A self-gravitating Bose mixture of 10 + 5 particles with masses 1 and 5

In the 3D continuum (ħ = 1), 10 bosons A of mass 1 and 5 bosons B of mass 5 attract through −g/r, with g = 1 for AA, 25 for BB and 5 for AB. Bound the lowest energy E at zero total momentum.

Final and intermediate bounds are rounded outwards (lower ones down, upper ones up). Gaps come from the printed bounds.

1. Sharing the kinetic energy. Give like pairs k = (pᵢ − pⱼ)/2, and unlike ones, with i in A, k = xpᵢ − ypⱼ, where x + y = 1. Each k is conjugate to its pair's separation, so if the kinetic energy is Σ ak², H is a sum of hydrogen atoms, each at least −g²/(4a). Let S and S′ be each species' sum of p², and ±Q its total momentum. Then Σ k² is (10S − Q²)/4 over AA, (5S′ − Q²)/4 over BB, and 5x²S + 10y²S′ + 2xyQ² over AB. Matching the kinetic energy fixes the three a. The best x below comes from a scan.
x = 5/6: (2/35)(10S − Q²)/4 + (2/35)(5S′ − Q²)/4 + (18/175)(125S/36 + 5S′/18 + 5Q²/18) = S/2 + S′/10,
so E ≥ −(45·1²/(2/35) + 10·25²/(2/35) + 50·5²/(18/175))/4 ≥ −30580.
x = 0.9: (38/3025)(10S − Q²)/4 + (214/3025)(5S′ − Q²)/4 + (14/121)(4.05S + S′/10 + 0.18Q²) = S/2 + S′/10,
so E ≥ −(45·1²/(38/3025) + 10·25²/(214/3025) + 50·5²/(14/121))/4 ≥ −25690.

2. Local energy. For ψ > 0, E is at least the least Hψ/ψ (Barta). Take a product of e^(−cr) over pairs, with c = μg and μ the reduced mass. Every 1/r cancels, each pair leaves −c²/(2μ), and each angle leaves −w cos θ, with w the product of the corner's two c over its mass. Maximize each triangle's three angles together. With unit vectors eᵢ along the opposite sides, taken round the triangle, Σ wᵢ cos θᵢ = w₁w₂w₃(Σ 1/wᵢ² − |Σ eᵢ/wᵢ|²)/2. Drop the square, unless one 1/w outweighs the other two: then the maximum is on a line, the two larger w less the smallest. Here c = 1/2 for AA, 125/2 for BB and 25/6 for AB, and the pairs leave −45·(1/4) − 10·(3125/4) − 50·(125/12) = −100135/12.
120 triangles AAA: w = 1/4, 1/4, 1/4 give at most 3·(1/4)/2 = 0.375
225 triangles AAB: w = 25/12, 25/12, 125/36 give at most ((125/36)·(25/12)/(25/12) + (125/36)·(25/12)/(25/12) + (25/12)·(25/12)/(125/36))/2 ≤ 4.098
100 triangles ABB: w = 625/36, 625/12, 625/12 give at most 625/12 + 625/12 − 625/36 ≤ 86.81
Ten triangles BBB: w = 3125/4, 3125/4, 3125/4 give at most 3·(3125/4)/2 ≤ 1172
So E ≥ −100135/12 − 120·0.375 − 225·4.098 − 100·86.81 − 10·1172 = −891379/30 ≥ −29720.

3. Product states. Any state bounds E from above, by −V²/(4T) after the best dilation, where V is its attraction and T its kinetic energy less the centre of mass's. N particles of mass m add N(1/m − 1/35)⟨p²⟩/2 to T. Clouds from e^(−ar) and e^(−br) have ⟨1/r₁₂⟩ = ab(a² + 3ab + b²)/(a + b)³, which is 5a/8 at a = b. For e^(−ar²/2) and e^(−br²/2) it's 2√(ab/(π(a + b))). T is 34/7 of an A's ⟨p²⟩ plus 3/7 of a B's.
With A in e^(−r) and B in e^(−7r), T = 34/7 + (3/7)·49 = 181/7 and V = 45·5·1/8 + 250·5·7/8 + 250·7·(1² + 3·7 + 7²)/8³ ≥ 1364.5. So E ≤ −1364.5²/(4·(181/7)) ≤ −18000.
With A in e^(−r²/2) and B in e^(−20r²), T = 1.5·(34/7 + (3/7)·40) = 33 and V = (2/√π)(45·√(1/2) + 250·√20 + 250·√(40/41)) ≥ 1576.1. So E ≤ −1576.1²/(4·33) ≤ −18810.

Result: −25690 ≤ E ≤ −18810. Relative to the trial state's total binding, 18810, the gaps are 62.6% (shared kinetic energy at x = 5/6), 36.6% (shared kinetic energy at x = 0.9) and 58.0% (local energy).

Second case. 10 bosons A of mass 1 and 5 bosons B of mass 5 attract through −g/r, with g = 1 for AA, 1 for BB and 1 for AB.

1. Sharing the kinetic energy.
x = 5/6: (2/35)(10S − Q²)/4 + (2/35)(5S′ − Q²)/4 + (18/175)(125S/36 + 5S′/18 + 5Q²/18) = S/2 + S′/10,
so E ≥ −(45·1²/(2/35) + 10·1²/(2/35) + 50·1²/(18/175))/4 = −26075/72 ≥ −362.2.
x = 0.77: (34142/378225)(10S − Q²)/4 + (15446/378225)(5S′ − Q²)/4 + (1400/15129)(2.9645S + 0.529S′ + 0.3542Q²) = S/2 + S′/10,
so E ≥ −(45·1²/(34142/378225) + 10·1²/(15446/378225) + 50·1²/(1400/15129))/4 ≥ −321.0.

2. Local energy. Here c = 1/2 for AA, 5/2 for BB and 5/6 for AB, and the pairs leave −45·(1/4) − 10·(5/4) − 50·(5/12) = −535/12.
120 triangles AAA: w = 1/4, 1/4, 1/4 give at most 3·(1/4)/2 = 0.375
225 triangles AAB: w = 5/12, 5/12, 5/36 give at most 5/12 + 5/12 − 5/36 ≤ 0.6945
100 triangles ABB: w = 25/36, 5/12, 5/12 give at most ((25/36)·(5/12)/(5/12) + (25/36)·(5/12)/(5/12) + (5/12)·(5/12)/(25/36))/2 ≤ 0.8195
Ten triangles BBB: w = 5/4, 5/4, 5/4 give at most 3·(5/4)/2 = 1.875
So E ≥ −535/12 − 120·0.375 − 225·0.6945 − 100·0.8195 − 10·1.875 = −83171/240 ≥ −346.6.

3. Product states. T is 34/7 of an A's ⟨p²⟩ plus 3/7 of a B's.
With A in e^(−6r) and B in e^(−13r), T = (34/7)·36 + (3/7)·169 = 1731/7 and V = 45·5·6/8 + 10·5·13/8 + 50·6·13·(6² + 3·6·13 + 13²)/19³ ≥ 499.61. So E ≤ −499.61²/(4·(1731/7)) ≤ −252.3.
With A in e^(−r²/2) and B in e^(−2r²), T = 1.5·(34/7 + (3/7)·4) = 69/7 and V = (2/√π)(45·√(1/2) + 10·√2 + 50·√0.8) ≥ 102.32. So E ≤ −102.32²/(4·(69/7)) ≤ −265.5.

Result: −321.0 ≤ E ≤ −265.5. Relative to the trial state's total binding, 265.5, the gaps are 36.4% (shared kinetic energy at x = 5/6), 20.9% (shared kinetic energy at x = 0.77) and 30.5% (local energy). Alone, each species' energy is at least −N²(N − 1)mg²/16 (Hall–Post), or −225/4 − 125/4 in all, so mixing gains at least 178.

Third case. 10 bosons A of mass 1 and 5 bosons B of mass 5 attract through −g/r, with g = 1 for AA, 1 for BB and 2 for AB.

1. Sharing the kinetic energy.
x = 5/6: (2/35)(10S − Q²)/4 + (2/35)(5S′ − Q²)/4 + (18/175)(125S/36 + 5S′/18 + 5Q²/18) = S/2 + S′/10,
so E ≥ −(45·1²/(2/35) + 10·1²/(2/35) + 50·2²/(18/175))/4 = −52325/72 ≥ −726.8.
x = 0.8: (17/225)(10S − Q²)/4 + (11/225)(5S′ − Q²)/4 + (7/72)(3.2S + 0.4S′ + 0.32Q²) = S/2 + S′/10,
so E ≥ −(45·1²/(17/225) + 10·1²/(11/225) + 50·2²/(7/72))/4 ≥ −714.4.

2. Local energy. Here c = 1/2 for AA, 5/2 for BB and 5/3 for AB, and the pairs leave −45·(1/4) − 10·(5/4) − 50·(5/3) = −1285/12.
120 triangles AAA: w = 1/4, 1/4, 1/4 give at most 3·(1/4)/2 = 0.375
225 triangles AAB: w = 5/6, 5/6, 5/9 give at most ((5/6)·(5/6)/(5/9) + (5/6)·(5/9)/(5/6) + (5/6)·(5/9)/(5/6))/2 ≤ 1.181
100 triangles ABB: w = 25/9, 5/6, 5/6 give at most ((25/9)·(5/6)/(5/6) + (25/9)·(5/6)/(5/6) + (5/6)·(5/6)/(25/9))/2 ≤ 2.903
Ten triangles BBB: w = 5/4, 5/4, 5/4 give at most 3·(5/4)/2 = 1.875
So E ≥ −1285/12 − 120·0.375 − 225·1.181 − 100·2.903 − 10·1.875 = −87223/120 ≥ −726.9.

3. Product states. T is 34/7 of an A's ⟨p²⟩ plus 3/7 of a B's.
With A in e^(−7r) and B in e^(−15r), T = (34/7)·49 + (3/7)·225 = 2341/7 and V = 45·5·7/8 + 10·5·15/8 + 100·7·15·(7² + 3·7·15 + 15²)/22³ ≥ 871.43. So E ≤ −871.43²/(4·(2341/7)) ≤ −567.6.
With A in e^(−3r²/2) and B in e^(−11r²/2), T = 1.5·((34/7)·3 + (3/7)·11) = 405/14 and V = (2/√π)(45·√(3/2) + 10·√(11/2) + 100·√(33/14)) ≥ 261.89. So E ≤ −261.89²/(4·(405/14)) ≤ −592.7.

Result: −714.4 ≤ E ≤ −592.7. Relative to the trial state's total binding, 592.7, the gaps are 22.6% (shared kinetic energy at x = 5/6), 20.5% (shared kinetic energy at x = 0.8) and 22.6% (local energy). Alone, each species' energy is at least −N²(N − 1)mg²/16 (Hall–Post), or −225/4 − 125/4 in all, so mixing gains at least 505.2.